The third gap of the optical superlattice cos 2x − 1.5 cos 4x + cos 6x

An atom on the infinite line has H = −d²/dx² + V with V = cos 2x − 1.5 cos 4x + cos 6x, of period π, in recoil units. Bound the gap between bands 3 and 4.

Bounds are rounded outwards (lower ones down, upper ones up). Percentages, and bounds on the gap for this V, come from the printed numbers.

V is even, so by Floquet theory gap n lies between the levels aₙ and bₙ that grow out of cos nx and sin nx. Here they are a₃ and b₃, of antiperiod π. Adding the amplitudes gives V ≥ v = −3.5.

a₃ is the second level among cos x, cos 3x, cos 5x, …, where
V cos x = 0.5 cos x − 0.25 cos 3x − 0.25 cos 5x + 0.5 cos 7x
V cos 3x = −0.25 cos x + 0.5 cos 3x + 0.5 cos 5x − 0.75 cos 7x + 0.5 cos 9x
V cos 5x = −0.25 cos x + 0.5 cos 3x + 0.5 cos 7x − 0.75 cos 9x + 0.5 cos 11x
Twice the mean of f(H − E)g, for f and g up to cos 5x, is the matrix

  [1.5 − E, −0.25, −0.25]
  [−0.25, 9.5 − E, 0.5]
  [−0.25, 0.5, 25 − E]

At E = 9.492 its pivots in Gaussian elimination (exact in sign) are −7.99, 0.0158 and −0.785. As two are negative, min–max gives a₃ < 9.492. On the omitted waves H − E ≥ q² + v − E, where q ≥ 7 is the wave number. So the Schur complement is at least the matrix minus Σ uuᵀ/(q² + v − E), with u each wave's column of couplings. For the lower bound take E = 9.47:

omitted | u | denominator
cos 7x | (0.5, −0.75, 0.5) | 49 − 3.5 − 9.47 = 36.03
cos 9x | (0, 0.5, −0.75) | 81 − 3.5 − 9.47 = 68.03
cos 11x | (0, 0, 0.5) | 121 − 3.5 − 9.47 = 108.03

The entries that change are
(1, 1): −7.97 − 0.25/36.03 ≈ −7.9769387
(1, 2): −0.25 + 0.375/36.03 ≈ −0.2395920
(1, 3): −0.25 − 0.25/36.03 ≈ −0.2569387
(2, 2): 0.03 − 0.5625/36.03 − 0.25/68.03 ≈ 0.0107132
(2, 3): 0.5 + 0.375/36.03 + 0.375/68.03 ≈ 0.5159203
(3, 3): 15.53 − 0.25/36.03 − 0.5625/68.03 − 0.25/108.03 ≈ 15.5124788

The pivots become −7.98, 0.0179 and 0.211. As only one is negative, a₃ ≥ 9.47.

b₃ is the second level among sin x, sin 3x, sin 5x, …, where
V sin x = −0.5 sin x + 1.25 sin 3x − 1.25 sin 5x + 0.5 sin 7x
V sin 3x = 1.25 sin x − 0.5 sin 3x + 0.5 sin 5x − 0.75 sin 7x + 0.5 sin 9x
V sin 5x = −1.25 sin x + 0.5 sin 3x + 0.5 sin 7x − 0.75 sin 9x + 0.5 sin 11x
Up to sin 5x the matrix is

  [0.5 − E, 1.25, −1.25]
  [1.25, 8.5 − E, 0.5]
  [−1.25, 0.5, 25 − E]

At E = 8.686 its pivots are −8.19, 0.00487 and −3.10. As two are negative, b₃ < 8.686. For the lower bound take E = 8.669:

omitted | u | denominator
sin 7x | (0.5, −0.75, 0.5) | 49 − 3.5 − 8.669 = 36.831
sin 9x | (0, 0.5, −0.75) | 81 − 3.5 − 8.669 = 68.831
sin 11x | (0, 0, 0.5) | 121 − 3.5 − 8.669 = 108.831

The entries that change are
(1, 1): −8.169 − 0.25/36.831 ≈ −8.1757878
(1, 2): 1.25 + 0.375/36.831 ≈ 1.2601816
(1, 3): −1.25 − 0.25/36.831 ≈ −1.2567878
(2, 2): −0.169 − 0.5625/36.831 − 0.25/68.831 ≈ −0.1879045
(2, 3): 0.5 + 0.375/36.831 + 0.375/68.831 ≈ 0.5156298
(3, 3): 16.331 − 0.25/36.831 − 0.5625/68.831 − 0.25/108.831 ≈ 16.3137429

The pivots become −8.18, 0.00633 and 0.148. As only one is negative, b₃ ≥ 8.669.

So 0.784 ≤ a₃ − b₃ ≤ 0.823. With other numbers of waves in each sector:

waves | b₃ | a₃ | uncertainty/gap | time
2 | [8.668, 8.691] | [9.466, 9.508] | 8.1% | 3 ms
3 | [8.669, 8.686] | [9.470, 9.492] | 4.9% | 2 ms
4 | [8.6699, 8.6739] | [9.4715, 9.4758] | 1.0% | 3 ms
5 | [8.6701781, 8.6701856] | [9.471779, 9.471794] | 0.0028% | 3 ms
6 | [8.6701783, 8.6701797] | [9.4717802, 9.4717819] | 0.00039% | 2 ms

The gap therefore lies in [0.8016005, 0.8016036]. Against a₃ ≈ 9.47178, the upper bound from three waves, 9.49121, is 0.01943 too high and the lower one, 9.47024, is 0.00154 too low. Using the smallest denominator throughout would leave it 0.00514 too low. Aronszajn's projection of V − v on the same waves leaves it 0.00131 too low.

Perturbatively, a₃ − b₃ is about twice the amplitude for scattering from wave number −3 to 3. Keeping only forward steps:
−3 → −1 → 1 → 3: 0.5×0.5×0.5/(8×8) ≈ 0.00195
−3 → −1 → 3: 0.5×(−0.75)/8 ≈ −0.0469
−3 → 1 → 3: (−0.75)×0.5/8 ≈ −0.0469
−3 → 3: 0.5
Twice their sum is about 0.816, which is 1.02 times the true value.

Changing one amplitude:

amplitude of cos 6x | a₃ − b₃
−1 | [−1.17, −1.16]
0 | [−0.180, −0.179]
0.5 | [0.311, 0.312]
1 | [0.801, 0.802]
2 | [1.78, 1.79]
3 | [2.76, 2.77]

The change of sign proves that gap 3 closes for some amplitude between 0 and 0.5.